Casimir bounds for spins 1 and 5/2 on an open chain of 7

Sites 1, 3, 5, 7 have spin s = 1; sites 2, 4, 6 have spin s = 5/2. H = Σ J Sᵢ·Sⱼ over 6 bonds:
J = 1 on 1–2, 2–3, 3–4, 4–5, 5–6, 6–7
Bound E₀, the lowest of its 17,496 energies, by splitting H into solvable pieces.

Bounds are rounded outwards (lower ones down, upper ones up). Gaps, the slack and its shares come from the printed numbers.

If H is a sum of pieces, E₀ is at least the sum of their lowest eigenvalues. S(A) sums the spins on the sites A, so S(A)² = Σ s(s+1) + 2Σ Sᵢ·Sⱼ. Two such spins of sizes a and b, coupled to c (written a ⊗ b → c), have S(A)·S(B) = [c(c+1) − a(a+1) − b(b+1)]/2. Images are under (1 7)(2 6)(3 5).

Minimizing each bond, E₀ ≥ −6×1×(5/2 + 1) = −21. That would need S₃·S(2,4) = −2×3.5 = −7, below its minimum −6.

A star is a site with some of its neighbours. A linear program shares the couplings among stars:
  S₃·S(2,4) ≥ −1×(5 + 1) = −6; likewise S₅·S(4,6)
  S₁·S₂ ≥ −1×(5/2 + 1) = −3.5; likewise S₆·S₇
So E₀ ≥ −2×6 − 2×3.5 = −19.

Any state's mean energy bounds E₀ from above. A collinear state with 2, 4, 6 down satisfies every bond and gives −6×2.5 = −15. In a coupled state Sᵢ acts as gᵢS(A) (projection theorem), with g = 1 at first. Joining A to B adds the energy K times the product S(A)·S(B), where K = Σ J gᵢgⱼ over the bonds between them:
  S₆ with S₇, 5/2 ⊗ 1 → 3/2: product (3.75 − 8.75 − 2)/2 = −3.5, K = 1, energy −3.5; g scales by (8.75 − 3.5)/3.75 = 7/5 and −2/5.
  S₁ with S₂, 1 ⊗ 5/2 → 3/2: product (3.75 − 2 − 8.75)/2 = −3.5, K = 1, energy −3.5; g scales by (2 − 3.5)/3.75 = −2/5 and 7/5.
  S₄ with S(6,7), 5/2 ⊗ 3/2 → 4: product (20 − 8.75 − 3.75)/2 = 3.75, K = 0, energy 0; g scales by (8.75 + 3.75)/20 = 5/8 and 3/8.
  S(4,6,7) with S₅, 4 ⊗ 1 → 3: product (12 − 20 − 2)/2 = −5, K = 1×(5/8) + 1×(21/40) = 1.15, energy −5.75; g scales by (20 − 5)/12 = 5/4 and −1/4.
  S(1,2) with S(4,5,6,7), 3/2 ⊗ 3 → 9/2: product (24.75 − 3.75 − 12)/2 = 4.5, K = 0, energy 0; g scales by (3.75 + 4.5)/24.75 = 1/3 and 2/3.
  S(1,2,4,5,6,7) with S₃, 9/2 ⊗ 1 → 7/2: product (15.75 − 24.75 − 2)/2 = −5.5, K = 1×(7/15) + 1×(25/48) = 0.9875, energy −869/160.
So E₀ ≤ −2×3.5 − 5.75 − 869/160 = −2909/160, with S = 7/2.

method | certified E₀ | relative gap to −18.609
6 bonds | ≥ −21.000 | 13%
+ 5 stars | ≥ −19.000 | 2.1%
+ mixtures of S(A)², S(B)², S(A)·S(B) (<0.1 s) | ≥ −19.000 | 2.1%
SDP, ⟨O†O⟩ ≥ 0 for O linear in the spins (12 moments, <0.1 s) | ≥ −25.100 | 35%
SDP, O quadratic (135 moments, <0.1 s) | ≥ −18.636 | 0.15%
collinear | ≤ −15.000 | 19%
coupled | ≤ −18.181 | 2.3%
diagonalization (blocks ≤ 342, 0.1 s) | −18.610 to −18.609 | 0

Uncertified ⟨Sᵢ·Sⱼ⟩, averaged over images, in the ground state (coupled state in brackets): −3.46 (−3.50) on 1–2, −2.93 (−2.60) on 2–3, −2.92 (−2.99) on 3–4. The last split's slack, −18.609 + 19 = 0.391, divides among its pieces by how far their means in that state (from unrounded correlations) exceed their minima:
piece | mean | minimum | share with images
S₃·S(2,4) | −5.847 | −6 | 78%
S₁·S₂ | −3.458 | −3.5 | 21%
Rounding makes the shares total 99%.

Diagonalization finds S = 7/2 for the ground state. It puts other total spins, led by 5/2, above −17.813, so at least 0.796 higher.